An exciton screened by a two-dimensional electron gas in a magnetic field

Static Thomas–Fermi screening with length r₀ = 0.5 gives v = 1/r − ∫₀^∞ e^(−t) dt/√(r² + 0.25t²). In excitonic units the relative motion in the continuum plane has H = −½∇² + V, with V = −v + 0.005r² for equal masses and zero pseudomomentum in a field B = 0.2. Enclose E, the lowest level with angular momentum m = 1.

Bounds are rounded outwards (lower ones down, upper ones up), and coefficients so as to raise the parabola. Gaps and percentages come from the printed numbers.

On radial functions, with measure r dr, H = −½(d²/dr² + (1/r)d/dr) + 0.5/r² + V. Near 0, v ≈ 1/r − 2 ln(0.5615/r), and far out v ≈ 0.25/r³ − 0.5625/r⁵. Since V ≥ −1/r, the Coulomb level with no nodes, n = 3/2, gives E ≥ −1²/(2·1.5²) = −2/9. V is concave in r², so it lies below the parabola −0.006 + 0.005176r² that touches at r = 4.5. Its frequency is ω = √0.010352, so E ≤ −0.006 + 2ω ≤ 0.1975.

The positive function ψ = r (r + 0.012)^(−0.01092) exp(−0.39r) has
  Hψ/ψ = V − 0.07605 + 1.95/r − 1.3692588/(r + 0.012) − 0.0055196232/(r + 0.012)².
Interval arithmetic shows that this exceeds 0.145 everywhere, so by Barta's theorem E does too.
Some values, each from the unrounded v:
r | r·v | V | parabola | Hψ/ψ
0.1 | 0.621 | −6.21 | −0.00595 | 0.553
0.4 | 0.295 | −0.737 | −0.00517 | 0.706
1 | 0.119 | −0.114 | −8.24e-4 | 0.402
2 | 0.0452 | −0.00262 | 0.0147 | 0.214
3 | 0.0232 | 0.0373 | 0.0406 | 0.156
4 | 0.0140 | 0.0765 | 0.0768 | 0.146
6 | 0.00657 | 0.179 | 0.180 | 0.200
10 | 0.00245 | 0.500 | 0.512 | 0.482
20 | 6.22e-4 | 2.00 | 2.06 | 1.95

Temple's E ≥ ⟨H⟩ − variance/(ρ − ⟨H⟩) needs a floor ρ under all but one level of m = 1. Counting nodes in a staircase below V gives ρ = 0.385. The trial φ = r (1 − (1/150)r)exp(−0.66r) has Hφ = r (−833/3750 + 0.001452r)exp(−0.66r) + (V + 1/r)φ, so ⟨H⟩ ≈ 0.222313 − 0.030053 + 0.056218 = 0.248478, the first term being kinetic, with variance 0.0430. Subtracting 0.0430/0.137 gives E ≥ −0.07.

Lehmann's and Ritz's bounds from r (1 + (α − 2/3)r)exp(−αr), with a geometric sequence of α chosen afresh in each row. The moments (uncertified) are Ritz's, and the variance is that of the mixture with the highest Temple bound. Gaps are relative to the last ⟨v⟩.
functions | first α | ratio | ⟨r⟩ | ⟨v⟩ | variance | lower | upper | gap/⟨v⟩ | seconds, given the α
1 | 0.66 | – | 3.00 | 0.0301 | 0.043 | −0.07 | 0.25 | 34 | 0.009
2 | 0.75 | 1.3 | 4.17 | 0.00937 | 9.3e-4 | 0.1886 | 0.1935 | 0.53 | 0.01
3 | 0.39 | 1.5 | 4.06 | 0.00938 | 3.3e-4 | 0.1900 | 0.1918 | 0.19 | 0.01
5 | 0.7 | 1.2 | 4.08 | 0.00933 | 2.0e-4 | 0.19123 | 0.19153 | 0.032 | 0.02
8 | 0.7 | 1.2 | 4.07 | 0.00931 | 2.7e-5 | 0.191413 | 0.191456 | 0.0046 | 0.03
12 | 0.7 | 1.2 | 4.07 | 0.00931 | 3.0e-7 | 0.1914487 | 0.1914502 | 1.6e-4 | 0.04
17 | 0.4 | 1.2 | 4.07 | 0.00931 | 3.6e-8 | 0.19144983 | 0.19145001 | 1.9e-5 | 0.05

So 0.19144983 ≤ E ≤ 0.19145001. Half of the variance comes from r < 0.82 with one function, and from r < 4.7 with 17. Relative to ⟨v⟩, the earlier lower bounds fall short of the best upper one by 4440% (Coulomb) and 499% (Barta).

Some low levels:
m, level | parabola | lower | upper
0, 1 | 0.09283 | −0.278589 | −0.278513
1, 1 | 0.1975 | 0.1914498 | 0.1914501
0, 2 | 0.2987 | 0.19425 | 0.19476
2, 1 | 0.2987 | 0.2970397 | 0.2970454
1, 2 | 0.3992 | 0.390335 | 0.390373
0, 3 | 0.4994 | 0.41016 | 0.41112
So 2p lies at least 0.00279 below 2s.